Ground-state bootstrap of two coupled Kerr oscillators with three-photon driving

Bosonic modes a and b have, with no cut-off on the number of quanta,
  H = a†²a² − a†a − 0.5(a†³ + a³) + b†²b² − b†b − 0.5(b†³ + b³) + 2(a†b + b†a).
Bound its lowest eigenvalue E₀ on both sides.

Bounds, including derived ones, are rounded outwards (lower ones down, upper ones up). Widths and growth factors come from the printed numbers, and keep two significant digits.

H conserves a†a + b†b modulo 3. Means are taken in a ground state, averaged over all phase rotations that fix H, (a, b) → (b, a) and complex conjugation, so they are real. The equations of motion are
  [a, H] = 2a†a² − 1.5a†² − a + 2b
  [b, H] = 2b†b² − 1.5b†² + 2a − b
Stationarity, ⟨[O, H]⟩ = 0, gives
  O = a³: 6⟨a†a⁴⟩ − 4.5⟨a†²a²⟩ + 3⟨a³⟩ + 6⟨a²b⟩ − 9⟨a†a⟩ − 3 = 0
  O = b³: 6⟨b†b⁴⟩ − 4.5⟨b†²b²⟩ + 6⟨ab²⟩ + 3⟨b³⟩ − 9⟨b†b⟩ − 3 = 0
No operator lowers the ground energy, so ⟨O†[H, O]⟩ ≥ 0:
  O = a: −2⟨a†²a²⟩ + 1.5⟨a³⟩ + ⟨a†a⟩ − 2⟨b†a⟩ ≥ 0
  O = a†: 2⟨a†²a²⟩ − 1.5⟨a³⟩ + 3⟨a†a⟩ + 2⟨b†a⟩ − 1 ≥ 0
  O = a†a: 4.5⟨a³⟩ − 2⟨b†a⟩ ≥ 0
  O = a†b: 2⟨a†²b†a²b⟩ − 2⟨a†b†²ab²⟩ − 1.5⟨b†a³b⟩ + 1.5⟨a†ab³⟩ − 2⟨a†b†a²⟩ + 4⟨a†b†ab⟩ + 2⟨b†²ab⟩ − 2⟨b†²b²⟩ + 1.5⟨b³⟩ − 2⟨b†a⟩ ≥ 0

For a short certificate, H equals −13 + Σ v†Gv, where the positive pivots of G's Gaussian elimination show that it is a sum of squares:
  v = (b†b, b†a, a†b, a†a, 1), G = [0.612, 0.087, −0.087, −0.181, −1.271; 0.087, 0.181, 0.141, −0.087, 0.776; −0.087, 0.141, 0.181, 0.087, 0.776; −0.181, −0.087, 0.087, 0.612, −1.271; −1.271, 0.776, 0.776, −1.271, 11.502], pivots ≈ 0.61, 0.17, 0.029, 0.067, 0.27
    v†Gv = 0.612a†²a² + 0.141(a†²b² + b†²a²) + 0.612b†²b² − 1.749a†a + 1.726(a†b + b†a) − 1.749b†b + 11.502
  v = (b², a², b†, a†), G = [0.388, −0.141, −0.5, 0; −0.141, 0.388, 0, −0.5; −0.5, 0, 0.749, 0.274; 0, −0.5, 0.274, 0.749], pivots ≈ 0.39, 0.34, 0.0066, 0.0039
    v†Gv = 0.388a†²a² − 0.141(a†²b² + b†²a²) + 0.388b†²b² − 0.5(a†³ + a³) − 0.5(b†³ + b³) + 0.749a†a + 0.274(a†b + b†a) + 0.749b†b + 1.498
So E₀ ≥ −13.

By themselves, squares O†O with O above degree 2 add nothing, since their leading terms can't cancel. They count in the rows that impose both ⟨O†O⟩ ≥ 0 and ⟨O†[H, O]⟩ ≥ 0. The table has the least and greatest ⟨H⟩ that the constraints allow, for all O up to a degree, from exactly checked semidefinite duals. The width between them is relative to 1.76, the best upper bound's gain over the best coherent state, whose energy is about −7.129.

constraints | free moments | lower | upper | width | seconds
squares only | 8 | −11.45 | none | — | 0.03
both, degree 2 | 14 | −11.45 | −1.07 | 5.9 | 0.07
both, degree 3 | 32 | −9.30 | −3.35 | 3.4 | 0.2
both, degree 4 | 57 | −8.8964 | −7.02 | 1.1 | 0.8
both, degree 5 | 85 | −8.8904626 | −8.72 | 0.097 | 3
both, degree 6 | 130 | −8.89045675 | −8.8904550 | 9.9×10⁻⁷ | 21

A trial state with 30 oscillator states a mode gives E₀ ≤ −8.89045674. With constraints left out at degree 5, each bound's distance from the opposite end of the best interval, [−8.89045675, −8.89045674], grows by the factor in brackets:

restriction | lower | upper
O above degree 2 only annihilates | −10.33 (×2.5×10⁵) | −2.03 (×40)
O above degree 2 has at most one creation operator | −8.944 (×9100) | −6.64 (×13)
no O above degree 2 mixes modes | −9.01 (×20000) | −3.30 (×33)
⟨O†[H, O]⟩ ≥ 0 only to degree 4, stationarity kept | −8.890526 (×12) | −8.22 (×3.9)
⟨O†O⟩ only to degree 4 | −8.89123 (×130) | −8.57 (×1.9)

With ⟨H⟩ at most the trial state's energy, the constraints bound other means, beside uncertified values.

mean of | certified at degree 5 | an optimum with squares only
a†a | [2.27490, 2.27527] | 2.77
a†²a² | [4.3500, 4.3513] | 5.65
a†b + b†a | [−3.97026, −3.96958] | −4.51
a†b†ab | [4.5784, 4.5801] | 7.93

The best coherent state, rounded to a = −1 + 1.1i and b = 1.5 − 0.3i, gives E₀ ≤ −7.110. The ratio ⟨a†²a²⟩/⟨a†a⟩² is in [0.8402, 0.8409], so the number distribution is narrower than Poisson's. The covariance of a†a and b†b is negative, in [−0.5985, −0.5950].